Making a bootstrap see the offset charge of a loop of three Josephson junctions

Superconducting islands 1 and 2 and the ground, 0, are joined by the junctions 1–0, 1–2 (flux phase π) and 2–0. A junction of the default area, 1, has capacitance C and Josephson energy 0.5, in units of e²/2C. A further capacitance C joins 1–2. H = 4(n − g)ᵀc⁻¹(n − g) + V, where c is the capacitance matrix in units of C, nⱼ = −i ∂/∂φⱼ counts Cooper pairs, with no cut-off, the offset charges are g = (0.5, 0.25), and
  V = −0.5 cos φ₁ − 0.5 cos φ₂ + 0.5 cos(φ₁ − φ₂).
Bound the ground energy E₀.

Bounds, including those on the charging energy, ε and the shift, are rounded outwards (lower ones down, upper ones up). Gaps and percentages come from the printed numbers.

Here c = [3, −2; −2, 3], so the charging energy at g = 0 is 2.4n₁² + 3.2n₁n₂ + 2.4n₂². With the offsets it is 2.4n₁² + 3.2n₁n₂ + 2.4n₂² − 3.2n₁ − 2.8n₂ + 1.15. With uⱼ = exp(iφⱼ), n − g has the same commutators as n, so squares alone can't prove more than the ground energy at g = 0. But charges are integers, which makes each of these products P nonnegative:
  n₁(n₁ − 1), n₂(n₂ − 1), (n₁ + n₂)(n₁ + n₂ − 1), (n₁ − n₂)(n₁ − n₂ − 1)

Subtracting
  0.8n₁(n₁ − 1) + 0.1n₂(n₂ − 1) + 0.6(n₁ + n₂)(n₁ + n₂ − 1)
leaves the charging energy n₁² + 2n₁n₂ + 1.7n₂² − 1.8n₁ − 2.1n₂ + 1.15, which is at least 0.3078 for all real n. Its offset can only raise the energy, so E₀ ≥ 0.3078 + min ε, where ε is the local energy of any exp F under n₁² + 2n₁n₂ + 1.7n₂² + V. Take
  F = 0.3 cos φ₁ + 0.22 cos φ₂ − 0.38 cos(φ₁ − φ₂)
  ∂₁F = −0.3 sin φ₁ + 0.38 sin(φ₁ − φ₂)
  ∂₂F = −0.22 sin φ₂ − 0.38 sin(φ₁ − φ₂)
  ε = −0.13668 − 0.14148 cos φ₁ − 0.126 cos φ₂ + 0.045 cos 2φ₁ + 0.066 cos(φ₁ + φ₂) + 0.168 cos(φ₁ − φ₂) + 0.04114 cos 2φ₂ − 0.05852 cos(φ₁ − 2φ₂) + 0.05054 cos(2φ₁ − 2φ₂)
A sum of squares proves ε ≥ −0.33, so E₀ ≥ −0.0222. On the charge states (0, 0), (0, 1), (1, −1), (1, 0), (2, −1),
  H = [1.15, −0.25, 0.25, −0.25, 0; −0.25, 0.75, 0, 0.25, 0; 0.25, 0, 2.35, −0.25, −0.25; −0.25, 0.25, −0.25, 0.35, 0.25; 0, 0, −0.25, 0.25, 3.15],
and the vector (0.14, −0.38, 0.09, 1, −0.08) gives E₀ ≤ 0.180.

Level L imposes ⟨O†O⟩ ≥ 0 on products of up to L of V's exponentials, or up to L − 1 and one charge, and ⟨O†PO⟩ ≥ 0 on products of up to L − 1. The duals are checked exactly. The gap is the distance to the best upper bound, relative to the shift E₀(g) − E₀(0) ≈ 0.296.

L | free moments | lower bound without P | with P | gap | seconds
1 | 20 | −0.23 | −0.01 | 0.55 | 0.02
2 | 98 | −0.1428 | 0.1515 | 0.0080 | 0.3
3 | 248 | −0.141694 | 0.153830 | 1.0×10⁻⁴ | 9

A trial state with all |nⱼ| ≤ 15 gives E₀ ≤ 0.153860. At g = 0, the last bound without P and a similar trial state put E₀(0) in [−0.141694, −0.141674], so the shift lies in [0.295504, 0.295554]. At level 2 the heaviest term with P is about 0.84 O†PO, with P = (n₁ + n₂)(n₁ + n₂ − 1) and O ≈ 1 − 0.1u₁ − 0.1u₂ − 0.1u₁u₂⁻¹ − 0.1u₁⁻¹u₂, rounded to tenths and without any smaller terms.

kept at level 2 (selected cases) | lower bound | part of the full gain
no P | −0.1428 | 0%
only ⟨P⟩ ≥ 0 | 0.0781 | 75.1%
only single islands' P | 0.0745 | 73.8%
only P = n₁(n₁ − 1) | 0.0676 | 71.5%
only P = n₂(n₂ − 1) | −0.0708 | 24.5%
only P = (n₁ + n₂)(n₁ + n₂ − 1) | −0.0286 | 38.8%
everything | 0.1515 | 100%

The last optimum without P has ⟨n⟩ = g, and its least ⟨P⟩ is ⟨n₁(n₁ − 1)⟩ = −0.21, which no integer charge allows.

As the first offset varies, with the products P shifted to follow it:

g₁ | E₀, from level 2 and a trial state
0 | [−0.0072, −0.0052]
0.2 | [0.2123, 0.2152]
0.4 | [0.2968, 0.3002]
0.6 | [0.0378, 0.0403]
0.8 | [−0.0693, −0.0671]